Ground state of 11 particles with the Coulomb repulsion 1/r in a 2D quartic trap

11 identical classical particles move in 2 dimensions, each with the energy U = ρ⁴/4 at distance ρ from the centre. Each of the 55 pairs adds v = 1/r, with r the straight-line distance. Enclose the lowest energy E₀ over all configurations.

Bounds, including the cost of any other n, are rounded outwards (lower ones down, upper ones up). Gaps come from the printed bounds.

The tangent in r² at r = 1.89 gives v ≥ 0.79365 − 0.074061r² (rounded outwards). As Σ_pairs r² ≤ 11 Σρ², each particle is left with U − 0.814671ρ² ≥ −0.66369, and E₀ ≥ 36.35. A regular 11-gon at ρ = 1.35 has the distances 0.761, 1.46, 2.041, 2.456, 2.673. Unrounded, they give v = 1.3146, 0.68506, 0.49007, 0.40717, 0.37418, with U = 0.830377, so E₀ ≤ 45.117.

The best of 600 numerical descents (one mirror line), with its particles grouped by ρ, and with distances and energies from the unrounded positions:
particles | ρ | azimuths φ (°) | nearest r | ΣU | Σv within
2 | 0.524 | 91 269 | 0.946 | 0.037757 | 0.953892
9 | 1.36 to 1.45 | 0 39 79 122 161 199 238 281 321 | 0.9 to 0.95 | 8.821204 | 21.301409
Pairs between rows add 13.180542. The total, verified and rounded up, gives E₀ ≤ 44.2949.

Let K(x, x′) = Σ_m K_m(ρ, ρ′) cos m(φ − φ′). If each K_m is a positive semidefinite form in a few functions of ρ, then Σ_ij K, with i = j included, is a sum of squares. Subtracting it and sharing the one-body terms among the pairs gives E₀ ≥ 55 min [v − 2K(x, x′) + W(x) + W(x′)] with W = [U − K(x, x)]/10. With functions adapted to the trial configuration above, a semidefinite program picks K at sampled positions, and the minimum is then bounded rigorously on small cells, and far out by the growth of U. Its dual, the relaxed optimum, is a pair distribution that no configuration need have. The table gives its (uncertified) particle count and mean ρ in zones cut midway between the rows above. Gaps are relative to 11a|v′(a)| = 11.7, with a = 0.943 the median nearest distance.
functions for m = 0, 1, … | relaxed optimum | lower bound | gap | seconds
3 1 1 | 0.01 at 0.52, 10.99 at 1.29 | 39.94 | 37% | 4.0
4 2 1 1 1 | 0.9 at 0.65, 10.1 at 1.33 | 43.10 | 10% | 4.7
5 3 3 2 2 1 1 | 1.37 at 0.33, 9.63 at 1.38 | 44.105 | 1.6% | 5.3
6 5 4 4 3 3 2 2 1 1 1 | 1.64 at 0.42, 9.36 at 1.39 | 44.2728 | 0.19% | 6.5
8 6 6 5 5 5 4 4 3 3 2 2 2 1 1 1 | 1.74 at 0.45, 9.26 at 1.4 | 44.2883 | 0.056% | 9.0

A harmonic costs nothing on a thin ring where its own sum vanishes. On the trial's largest row, the unrounded angles give Σ_ij cos m(φ − φ′) = 0.0001, 0.06, 0.0005, 0.01, 0.02, 0.001, 0.74, 0.01, 78.38, 0.01, 1.97, 0.01, 0.02, 0.19 for m = 1 to 14. Of the best kernel's gap of 0.0066 (with shares from unrounded values), 15% is the trial's Σ_ij K, led by m = 6 (5%) and m = 11 (4%). Passing from sampled positions to whole cells loses 65%, and the rest is pairs above the minimum.

The number n of particles with ρ < 0.9375 is 2 in the trial and 1.74 in the best kernel's relaxed optimum. Once n is fixed, pairs with two, one or no particles there can have separate minima. For n = 2 a new kernel gives 1 × 0.8243245 + 18 × 0.8078356 + 36 × 0.8034939 ≥ 44.2911. One more kernel is made for n = 0 to 1 together and one for n = 3 to 11 together (37 s in all), and each n takes the best bound from any kernel, the earlier ones included:
n | E, at least
0 | 44.5357
1 | 44.2961
2 | 44.2911
3 | 44.4595
4 | 44.6508
5 to 11 | 44.8434
Every ground state thus has n = 2, and any other n costs at least 0.0012 more. In all, 44.2911 ≤ E₀ ≤ 44.2949, a gap of 0.032% against the tangent's 68%.